Order of two Bloch levels at Γ in a body-centred cubic lattice with space group Ia3̄d

A particle in the infinite continuum has H = −∇² + V, with

V = −0.8 C₁ + 0.2 C₂ − 0.2 C₃
C₁ = sin 2x cos y sin z + cyclic
C₂ = cos(2x + 2y) + cos(2x − 2y) + cyclic
C₃ = cos 4x + cos 4y + cos 4z

Lengths are in units of a/2π and energies of (2πħ/a)²/2m, for a cube of side a. Reciprocal vectors G = (h, j, l) have integer entries with h + j + l even, and |G|² = h² + j² + l².

At Bloch vector k = (0, 0, 0), sector A is even under (x, y, z) → (x + π, −y, z), and odd under (−x, y, z + π) and (x + π/2, −z + 3π/2, −y + π/2). Sector B is even under (x + π/2, −z + 3π/2, −y + π/2), and odd under (x + π, −y, z) and (−x, −y, −z). Bound their lowest levels, E_A and E_B, and Δ = E_B − E_A. “+ cyclic” adds the two images, under x → y → z → x, of all the terms before it in its sum.

Bounds are rounded outwards (lower ones down, upper ones up). Percentages and bounds on Δ come from the printed numbers.

Term by term V ≥ −(0.8×3 + 0.2×6 + 0.2×3) = −4.2, and subdividing the cell proves V ≥ v = −1.41.

Sector A has symmetrized waves of kinetic energy 2, 4, 6, …, of which 15 are needed.

function | kinetic energy t | mean square
f₁ = cos y sin z | 2 | 1/4
f₂ = sin 2x | 4 | 1/2
f₃ = cos x sin 2y cos z + sin x sin y sin 2z | 6 | 1/4
f₄ = sin 2x cos 2y − sin 2x cos 2z | 8 | 1/2
f₅ = cos 3y sin z − cos y sin 3z | 10 | 1/2
f₆ = sin 2x cos 2y cos 2z | 12 | 1/8
f₇ = cos 3x sin 2y cos z − sin 3x sin y sin 2z | 14 | 1/4
f₈ = cos 2x cos 3y sin z + cos 2x cos y sin 3z | 14 | 1/4
f₉ = sin x sin 3y sin 2z − cos x sin 2y cos 3z | 14 | 1/4
f₁₀ = cos 4x cos y sin z | 18 | 1/8
f₁₁ = cos 3y sin 3z | 18 | 1/4
f₁₂ = sin 4x cos 2y + sin 4x cos 2z | 20 | 1/2
f₁₃ = sin 2x cos 4y + sin 2x cos 4z | 20 | 1/2
f₁₄ = cos 5y sin z + cos y sin 5z | 26 | 1/2
f₁₅ = sin 6x | 36 | 1/2

C₁f₁ = (1/4) f₂ + (1/4) f₃ + (1/4) f₄ − (1/4) f₆ + (1/4) f₉
C₂f₁ = −(1/2) f₁ − (1/2) f₅ + f₈ + (1/2) f₁₁
C₃f₁ = (1/2) f₅ + f₁₀ + (1/2) f₁₄
Vf₁ = −0.1 f₁ − 0.2 f₂ − 0.2 f₃ − 0.2 f₄ − 0.2 f₅ + 0.2 f₆ + 0.2 f₈ − 0.2 f₉ − 0.2 f₁₀ + 0.1 f₁₁ − 0.1 f₁₄
C₁f₂ = (1/2) f₁ + (1/2) f₃ − (1/2) f₇ − (1/2) f₁₀
C₂f₂ = 2 f₆ + f₁₂
C₃f₂ = −(1/2) f₂ + f₁₃ + (1/2) f₁₅
Vf₂ = −0.4 f₁ + 0.1 f₂ − 0.4 f₃ + 0.4 f₆ + 0.4 f₇ + 0.4 f₁₀ + 0.2 f₁₂ − 0.2 f₁₃ − 0.1 f₁₅

So f₁ has energy θ = 2 − 0.1 = 1.9, and squared couplings (after normalization) w₂ = 0.2²×2 = 0.08, w₃ = 0.2² = 0.04, w₄ = 0.2²×2 = 0.08, w₅ = 0.2²×2 = 0.08, w₆ = 0.2²/2 = 0.02, w₈ = 0.2² = 0.04, w₉ = 0.2² = 0.04, w₁₀ = 0.2²/2 = 0.02, w₁₁ = 0.1² = 0.01 and w₁₄ = 0.1²×2 = 0.02. Orthogonal to f₁ and f₂, H ≥ t + v ≥ 6 − 1.41 = 4.59. So E = 1.803 is a lower bound if the Schur complement of H − E on f₁ and f₂ is nonnegative. Each other function lowers that by at most the product of its couplings over t + v − E, which leaves 1/4 × [[a, b], [b, c]], with
a = 0.097 − 0.04/2.787 − 0.08/4.787 − 0.08/6.787 − 0.02/8.787 − 0.08/10.787 − 0.03/14.787 − 0.02/22.787 ≥ 0.0415
c = 4.594 − 0.16/2.787 − 0.08/8.787 − 0.16/10.787 − 0.08/14.787 − 0.16/16.787 − 0.02/32.787 ≥ 4.4971
|b| = |−0.4 − 0.08/2.787 − 0.04/8.787 + 0.04/14.787| ≤ 0.4306
As a > 0 and ac ≥ b², E_A ≥ 1.803. From above, f₁ + u f₂ has energy (1.9 − 0.8 u + 8.2 u²)/(1 + 2 u²), and u = 0.089 gives E_A ≤ 1.865.

Sector B starts at t = 2, 6, 6, …, of which 21 are needed.

function | t | mean square
g₁ = sin x cos y − cos x sin z | 2 | 1/2
g₂ = cos 2x sin y cos z | 6 | 1/8
g₃ = cos x cos 2y sin z + sin x cos y cos 2z | 6 | 1/4
g₄ = sin 3x cos y + cos 3x sin z | 10 | 1/2
g₅ = sin x cos 3y + cos x sin 3z | 10 | 1/2
g₆ = sin 3y cos z + sin y cos 3z | 10 | 1/2
g₇ = cos 3x cos 2y sin z − sin 3x cos y cos 2z | 14 | 1/4
g₈ = cos 2x sin 3y cos z − cos 2x sin y cos 3z | 14 | 1/4
g₉ = sin x cos 3y cos 2z − cos x cos 2y sin 3z | 14 | 1/4
g₁₀ = sin 3x cos 3y − cos 3x sin 3z | 18 | 1/2
g₁₁ = cos x cos 4y sin z − sin x cos y cos 4z | 18 | 1/4
g₁₂ = sin 3x cos 3y cos 2z + cos 3x cos 2y sin 3z | 22 | 1/4
g₁₃ = sin 4x sin 2y sin 2z | 24 | 1/8
g₁₄ = sin 5x cos y − cos 5x sin z | 26 | 1/2
g₁₅ = cos 4x sin 3y cos z + cos 4x sin y cos 3z | 26 | 1/4
g₁₆ = cos 3x cos 4y sin z + sin 3x cos y cos 4z | 26 | 1/4
g₁₇ = sin x cos 5y − cos x sin 5z | 26 | 1/2
g₁₈ = cos 5x cos 2y sin z + sin 5x cos y cos 2z | 30 | 1/4
g₁₉ = sin 5x cos 3y + cos 5x sin 3z | 34 | 1/2
g₂₀ = sin 3x cos 5y + cos 3x sin 5z | 34 | 1/2
g₂₁ = sin 7x cos y + cos 7x sin z | 50 | 1/2

C₁g₁ = −(1/4) g₁ − (1/2) g₂ + (1/4) g₃ − (1/4) g₄ + (1/4) g₆ − (1/4) g₇ − (1/4) g₈
C₂g₁ = −(1/2) g₁ + (1/2) g₄ − (1/2) g₅ − g₇ + g₉ + (1/2) g₁₀
C₃g₁ = −(1/2) g₄ + (1/2) g₅ − g₁₁ + (1/2) g₁₄ + (1/2) g₁₇
Vg₁ = 0.1 g₁ + 0.4 g₂ − 0.2 g₃ + 0.4 g₄ − 0.2 g₅ − 0.2 g₆ + 0.2 g₈ + 0.2 g₉ + 0.1 g₁₀ + 0.2 g₁₁ − 0.1 g₁₄ − 0.1 g₁₇
C₁g₄ = −(1/4) g₁ + (1/2) g₂ + (1/4) g₃ + (1/4) g₈ + (1/2) g₁₃ + (1/4) g₁₄ − (1/4) g₁₅ − (1/4) g₁₈
C₂g₄ = (1/2) g₁ + g₃ + (1/2) g₅ − g₇ + g₁₂ + (1/2) g₁₄ + g₁₈ + (1/2) g₁₉
C₃g₄ = −(1/2) g₁ + (1/2) g₁₀ + g₁₆ + (1/2) g₂₀ + (1/2) g₂₁
Vg₄ = 0.4 g₁ − 0.4 g₂ + 0.1 g₅ − 0.2 g₇ − 0.2 g₈ − 0.1 g₁₀ + 0.2 g₁₂ − 0.4 g₁₃ − 0.1 g₁₄ + 0.2 g₁₅ − 0.2 g₁₆ + 0.4 g₁₈ + 0.1 g₁₉ − 0.1 g₂₀ − 0.1 g₂₁

Here θ = 2 + 0.1 = 2.1, and w₂ = 0.4²/4 = 0.04, w₃ = 0.2²/2 = 0.02, w₄ = 0.4² = 0.16, w₅ = 0.2² = 0.04, w₆ = 0.2² = 0.04, w₈ = 0.2²/2 = 0.02, w₉ = 0.2²/2 = 0.02, w₁₀ = 0.1² = 0.01, w₁₁ = 0.2²/2 = 0.02, w₁₄ = 0.1² = 0.01 and w₁₇ = 0.1² = 0.01. Keeping g₁ and g₄, with E = 2.0352 below 6 − 1.41:
a = 0.0648 − 0.06/2.5548 − 0.08/6.5548 − 0.04/10.5548 − 0.03/14.5548 − 0.02/22.5548 ≥ 0.02237
c = 7.9648 − 0.04/2.5548 − 0.01/6.5548 − 0.04/10.5548 − 0.01/14.5548 − 0.02/18.5548 − 0.04/20.5548 − 0.05/22.5548 − 0.08/26.5548 − 0.02/30.5548 − 0.01/46.5548 ≥ 7.93401
|b| = |0.4 + 0.04/2.5548 + 0.02/6.5548 + 0.02/10.5548 + 0.01/14.5548 − 0.01/22.5548| ≤ 0.42085
As a > 0 and ac ≥ b², E_B ≥ 2.0352. From above, g₁ + u g₄ has energy (2.1 + 0.8 u + 10 u²)/(1 + u²), and u = −0.051 gives E_B ≤ 2.0799.

So far 0.1702 ≤ Δ ≤ 0.2769, which already puts A lower. Now let P project on a sector's n functions of least kinetic energy, listed above or not. Ritz's upper bound ignores the rest. Schur's lower bound keeps the couplings to them, but lowers V to −1.41 among them. Aronszajn's lowers W = V + 1.41 ≥ 0 to WP(PWP)⁻¹PW, and also bounds the second level, which Temple's inequality needs.

sector | n | Ritz (upper) | Schur | Aronszajn | Temple | (upper − best lower)/splitting | time
A | 1 | 1.90 | 1.74 | 1.76 | 1.38 | 61% | 4 ms
A | 3 | 1.852 | 1.811 | 1.813 | 1.716 | 17% | 4 ms
A | 9 | 1.8199 | 1.8172 | 1.8172 | 1.7991 | 1.2% | 5 ms
A | 20 | 1.817456 | 1.817428 | 1.817428 | 1.817068 | 0.012% | 6 ms
A | 44 | 1.81743009 | 1.81742936 | 1.81742936 | 1.81741427 | 0.00032% | 9 ms
B | 1 | 2.100 | 2.033 | 2.035 | 1.943 | 29% | 4 ms
B | 3 | 2.084 | 2.038 | 2.040 | 1.988 | 19% | 4 ms
B | 9 | 2.0481 | 2.0452 | 2.0453 | 2.0348 | 1.2% | 5 ms
B | 21 | 2.045522 | 2.045488 | 2.045489 | 2.045262 | 0.014% | 6 ms
B | 49 | 2.04549058 | 2.04549039 | 2.04549039 | 2.04548795 | 8.3×10⁻⁵% | 9 ms

Hence 0.22806030 ≤ Δ ≤ 0.22806122, and A is lower. Among all the levels at this k (uncertified), E_A is shared by bands 3 to 5 and E_B is shared by bands 9 and 10.

First-order perturbation theory gives Δ = 0.2. Second order gives 1.9 − 0.08/2 − 0.04/4 − 0.08/6 − 0.08/8 − 0.02/10 − 0.08/12 − 0.03/16 − 0.02/24 ≈ 1.81529 for A, which is provably too low, by about 0.94% of |Δ|. For B it gives 2.1 − 0.06/4 − 0.24/8 − 0.04/12 − 0.03/16 − 0.02/24 ≈ 2.04896, which is provably too high, by about 1.5% of |Δ|.

Against E_A ≈ 1.817429 (from a more precise calculation), at n = 9 the Ritz value, 1.819897, is 0.002468 too high and the Schur bound, 1.817253, is 0.000176 too low. The omitted part of the state has mean kinetic energy 20 and mean potential −0.2 (uncertified), where the bound assumes −1.41. Giving every omitted function the least of their kinetic energies, 18, makes the Schur bound 1.816712, which multiplies its error by 4.1. Using the floor −4.2 instead makes the Schur bound 1.816730, which multiplies its error by 4.0.